Antiferromagnetic spin-1 bosons on the honeycomb bilayer at filling 1

Each site of the infinite honeycomb bilayer (one layer directly above the other) holds any number of spin-1 bosons, with Cartesian components a, b, c, total number n and total spin S. A site has 3 in-plane bonds and 1 interlayer bond.
H = −Σ_in-plane K_ij − Σ_interlayer K_ij + Σ u_i, with K_ij = a_i†a_j + b_i†b_j + c_i†c_j + h.c. and u = (3/2)n(n − 1) + (3/8)(S² − 2n).
Bound e, the lowest energy per site at mean density ⟨n⟩ = 1.

Bounds and percentage ranges are rounded outwards (lower ends down, upper ends up). Gaps and other percentages come from the printed numbers.

Anderson's bound writes H as a sum of overlapping cluster Hamiltonians h, each at least its lowest level. A chemical potential handles the density: replacing u by v = u + 1.3n shifts e by 1.3. Each h conserves N = Σ n, so small N can be diagonalized (levels at or near the minimum are rounded down, to certified floors). For the tail of large N, h is bounded by a sum of one-site floors, since ±K_ij ≤ n_i + n_j, and S² ≥ 0 gives u ≥ −(9/4)n + (3/2)n².
An in-plane bond has h = −K₁₂ + ¼(v₁ + v₂). For N = 0…5 the lowest levels are 0, −0.675, −1.1713, −1.167, −0.976, −0.246. For whole n the floor is 0.375n² − 1.2375n ≥ 0.7n − 2.4375 on each end, so h ≥ 0.7N − 4.875, which is at least −0.675 from N = 6 on.
An interlayer bond has the same h as an in-plane bond.
So e ≥ −1.3 + 3/2 × (−1.1713) + 1/2 × (−1.1713) ≥ −3.643.

Trial states bound e from above. The best Gutzwiller product of one-site states that was found has probabilities P(0), P(1), … ≈ 0.285, 0.471, 0.206, 0.035, 0.003, <0.001, … with a condensate amplitude of 0.97. From its unrounded amplitudes, on-site energy 0.91 and hopping −3.767 give e ≤ −2.857. Products of clusters of 2 sites, holding all the interlayer bonds, give −2.867.

In the table, a cluster's bonds first have equal weights within a class, each with its share of its ends. Then each u, n and bond gets its own weight. The chemical potential is optimized for every entry. Sectors up to the listed N (lower for a row's smaller clusters) are certified one by one, on symmetric states, which hold the lowest level by Perron–Frobenius. Gaps from the reweighted bounds to −2.867 are relative to T = 3.76, the size of the hopping energy in the cluster product.
clusters | sites | N ≤ | states in the largest sector | e ≥ (equal) | e ≥ (reweighted) | gap | seconds
bonds | 2, 2 | 11 | 2184 | −3.643 | −3.643 | 21% | 0.5
pairs of adjacent bonds of one class + interlayer bonds | 3, 2 | 10 | 22194 | −3.381 | −3.324 | 12% | 2
4-rings | 4 | 12 | 338366 | −3.262 | −3.262 | 11% | 47

At the optimum the 4-site cluster has N = 4, and P(n) ≈ 0.252, 0.515, 0.215, 0.018, <0.001, …, against 0.284, 0.473, 0.206, 0.034, 0.003, <0.001, … in the cluster product. Thus −3.262 ≤ e ≤ −2.867, and the Gutzwiller bound is too high by 0.26% to 11% of T.

With the hopping scaled by s, using reweighted bonds:
s | e ≥ | Gutzwiller e ≤
1/4 | −0.694 | −0.273
1/2 | −1.660 | −1.043
3/4 | −2.649 | −1.928
5/4 | −4.640 | −3.807
3/2 | −5.637 | −4.770
2 | −7.634 | −6.719
As e is concave in s, the true hopping energy at s = 1 is at least (−7.634 + 2.867)/1 = −4.767 and at most (−2.867 + 0.694)/0.75 < −2.897.